A two-electron InP quantum dot in a magnetic field

Two electrons move in a continuous plane with ħω₀ = 2 meV of parabolic confinement and a perpendicular field of 0.3 T. InP is modelled by one band with m* = 0.08, dielectric constant 12.5 and |g*| = 1.3, taking 1 hartree = 27211.4 meV and μ_B = 0.057884 meV/T as exact. Is the ground state a singlet or a triplet?

Bounds on ε, on energies and on the fields at which levels change order are rounded outwards (lower ones down, upper ones up). Percentages come from the printed bounds.

In meV, ½ħω_c = 0.057884 × 0.3/0.08 = 0.217065, ħω = √(2² + 0.217065²) = 2.01174, and the effective hartree is 27211.4 × 0.08/12.5² = 13.9322. So the relative motion is p² + r²/4 + λ/r with λ = √(13.9322/2.01174) = 2.63162. If λ/r raises its lowest level of angular momentum m by ε, the energy is 2.01174(2 + m + ε) − 0.217065m, less 1.3 × 0.057884 × 0.3 = 0.022575 for the triplets of odd m. Only m ≥ 0 can win.

In the free state, Bazley gives ε ≥ min(λ/⟨r⟩, 2), and first order ε ≤ λ⟨r⟩/(2m + 1). The tangent 1/r ≥ 3/2a − r²/2a³ leaves an oscillator.
m | ⟨r⟩ | Bazley | a | tangent | first order
0 | √(π/2) | 2.000 | 1.9 | 2.0776 + 1(√0.2327 − 1), so 1.559 | 3.299
1 | (3/2)√(π/2) | 1.399 | 2.3 | 1.7163 + 2(√0.5674 − 1), so 1.222 | 1.650
2 | (15/8)√(π/2) | 1.119 | 2.7 | 1.4620 + 3(√0.7326 − 1), so 1.029 | 1.237

Now let f be that state times n powers of r. Rayleigh–Ritz gives upper bounds, and the inner projection λ/r ≥ λ|g⟩⟨g|r|g⟩⁻¹⟨g|, on the functions g = (free Hamiltonian − energy)f, gives lower ones.
m | at λ = 0 | simple bounds | n = 8
0 | 4.023 | [8.046, 10.661] | [8.26399, 8.26400]
1 | 5.796 | [8.610, 9.115] | [8.74242, 8.74243]
2 | 7.613 | [9.863, 10.102] | [9.96129, 9.96130]
The tangent at a = 3 puts m = 3 above 11.205 even with the Zeeman term, and rises by about 1.6 for each further m. So the ground state is the m = 0 singlet, with the m = 1 triplet 0.47842 to 0.47844 meV higher. Of the listed m, the simple bounds would leave m = 0 and 1 open.

The first five m have these energies at other fields, where a higher m may lie lower.
B (T) | ħω | λ | m = 0 | m = 1 | m = 2 | m = 3 | m = 4
0 | √(4 + 0²) = 2.000 | 2.639 | [8.224, 8.225] | [8.937, 8.938] | [10.341, 10.342] | [11.995, 11.996] | [13.765, 13.766]
0.075 | √(4 + 0.05427²) = 2.001 | 2.639 | [8.227, 8.228] | [8.880, 8.881] | [10.236, 10.237] | [11.830, 11.831] | [13.552, 13.553]
0.15 | √(4 + 0.1085²) = 2.003 | 2.637 | [8.234, 8.235] | [8.828, 8.829] | [10.137, 10.138] | [11.674, 11.675] | [13.350, 13.351]
0.45 | √(4 + 0.3256²) = 2.026 | 2.622 | [8.312, 8.313] | [8.678, 8.679] | [9.811, 9.812] | [11.129, 11.130] | [12.632, 12.633]
0.6 | √(4 + 0.4341²) = 2.047 | 2.609 | [8.380, 8.381] | [8.635, 8.636] | [9.687, 9.688] | [10.904, 10.905] | [12.329, 12.330]
0.9 | √(4 + 0.6512²) = 2.103 | 2.574 | [8.568, 8.569] | [8.611, 8.612] | [9.515, 9.516] | [10.543, 10.544] | [11.826, 11.827]

These selected pairs of levels provably change order:
m | n | between (T) | width/upper end | time
0 and 1 | 2 | 0.84 and 1.14 | 26% | 0.31 s
0 and 1 | 3 | 0.96139 and 0.96149 | 0.010% | 0.25 s
0 and 1 | 4 | 0.96144 and 0.96145 | 0.0010% | 0.23 s
1 and 3 | 8 | 3.79560 and 3.79561 | 0.00026% | 0.25 s
1 and 2 | 8 | 4.56922 and 4.56923 | 0.00022% | 0.27 s